Low levels of a sum of two powers, bounded by tangent power laws

In the continuum in three dimensions, H = −∇² + V(r) (ħ = 1, mass ½), with V(r) = r² − 1/r^(3/2). A level (n,ℓ) has n radial nodes and angular momentum ℓ. Bound (0,0), (0,1), (1,0), (0,2), (1,1), (2,0), (2,1), (1,3) and (3,0), with errors relative to each level's kinetic energy.

Bounds are rounded outwards (lower ones down, upper ones up). Errors and gaps come from the printed numbers.

Here V′ = 1.5/r^(5/2) + 2r is positive, and V″ = 2 − 3.75/r^(7/2). If V is a convex function of h(r), each tangent c + a h lies below V and bounds every level from below, by min–max. Concavity gives upper bounds. Any contact radius t is valid. The tables round the best t, and give the tangent's a and c, the level in the potential a h, and the bound that results. Errors are measured from the middle of the node count's intervals, in the last table.

For h = r², rV″ − V′ = −5.25/r^(5/2) is negative, so V is concave in h. Then a = 0.75/t^(7/2) + 1 and c = −1.75/t^(3/2). The oscillator gives E ≤ c + M√a, with M = 4n + 2ℓ + 3. This is best where t³V′ = 1.5√t + 2t⁴ equals 0.5M².
level | M | t | a | c | level of a h | upper | error
(0,0) | 3 | 1.1 | 1.5373 | −1.517 | 3.720 | 2.21 | 38%
(0,1) | 5 | 1.52 | 1.1732 | −0.934 | 5.416 | 4.49 | 7.9%
(1,0) | 7 | 1.83 | 1.0905 | −0.707 | 7.310 | 6.61 | 25%
(0,2) | 7 | 1.83 | 1.09047 | −0.7069 | 7.3098 | 6.603 | 2.7%
(1,1) | 9 | 2.1 | 1.0559 | −0.575 | 9.248 | 8.68 | 7.3%
(2,0) | 11 | 2.3 | 1.0406 | −0.502 | 11.221 | 10.72 | 17%
(2,1) | 13 | 2.5 | 1.0304 | −0.443 | 13.196 | 12.76 | 5.7%
(1,3) | 13 | 2.5 | 1.0304 | −0.443 | 13.196 | 12.76 | 2.0%
(3,0) | 15 | 2.7 | 1.0232 | −0.394 | 15.173 | 14.78 | 12%

For h = −1/r^(3/2), rV″ + 5V′/2 = 7r is positive, so V is convex in h. Then a = 1 + 4t^(7/2)/3 and c = 7t²/3. By scaling, E ≥ c + ε a⁴, where ε is a node-count bound for −∇² − 1/r^(3/2).
level | ε | t | a | c | level of a h | lower | error
(0,0) | −0.29863 | 0.6 | 1.223 | 0.840 | −0.668 | 0.17 | 30%
(0,1) | −0.0026538 | 1.27 | 4.078 | 3.763 | −0.734 | 3.02 | 44%
(1,0) | −0.011156 | 1.08 | 2.746 | 2.722 | −0.634 | 2.08 | 79%
(0,2) | −0.00019705 | 1.64 | 8.532 | 6.276 | −1.044 | 5.23 | 34%
(1,1) | −0.00043492 | 1.52 | 6.773 | 5.391 | −0.915 | 4.47 | 81%
(2,0) | −0.0014003 | 1.35 | 4.812 | 4.253 | −0.751 | 3.50 | 100%
(2,1) | −0.00011355 | 1.72 | 9.898 | 6.903 | −1.090 | 5.81 | 97%
(1,3) | −0.000012278 | 2.1 | 18.894 | 10.290 | −1.565 | 8.72 | 59%
(3,0) | −0.00030303 | 1.57 | 7.465 | 5.751 | −0.941 | 4.81 | 111%

A validated node count gives the true levels. They are shown with the gap between the best bounds above, the uncertified kinetic energy and mean radius, and the local power 1 + rV″/V′ there:
level | E between | envelope gap | ⟨T⟩ | ⟨r⟩ | power
(0,0) | 1.063 and 1.064 | 68% | 3.02 | 0.838 | −0.04
(0,1) | 4.266 and 4.267 | 52% | 2.82 | 1.41 | 1.36
(1,0) | 5.518 and 5.519 | 104% | 4.35 | 1.57 | 1.53
(0,2) | 6.5035 and 6.5036 | 37% | 3.70 | 1.75 | 1.67
(1,1) | 8.330 and 8.331 | 88% | 4.78 | 1.90 | 1.74
(2,0) | 9.690 and 9.691 | 117% | 6.19 | 2.03 | 1.79
(2,1) | 12.372 and 12.373 | 103% | 6.76 | 2.28 | 1.86
(1,3) | 12.630 and 12.631 | 61% | 6.64 | 2.38 | 1.88
(3,0) | 13.793 and 13.794 | 123% | 8.11 | 2.41 | 1.88

Of the eight steps between these levels in order of energy, the envelopes prove (0,0) < (0,1). Concavity in r² itself (Baumgartner–Grosse–Martin) puts (1,0) below (0,2) and (2,1) below (1,3), in fact by 0.99 and 0.26.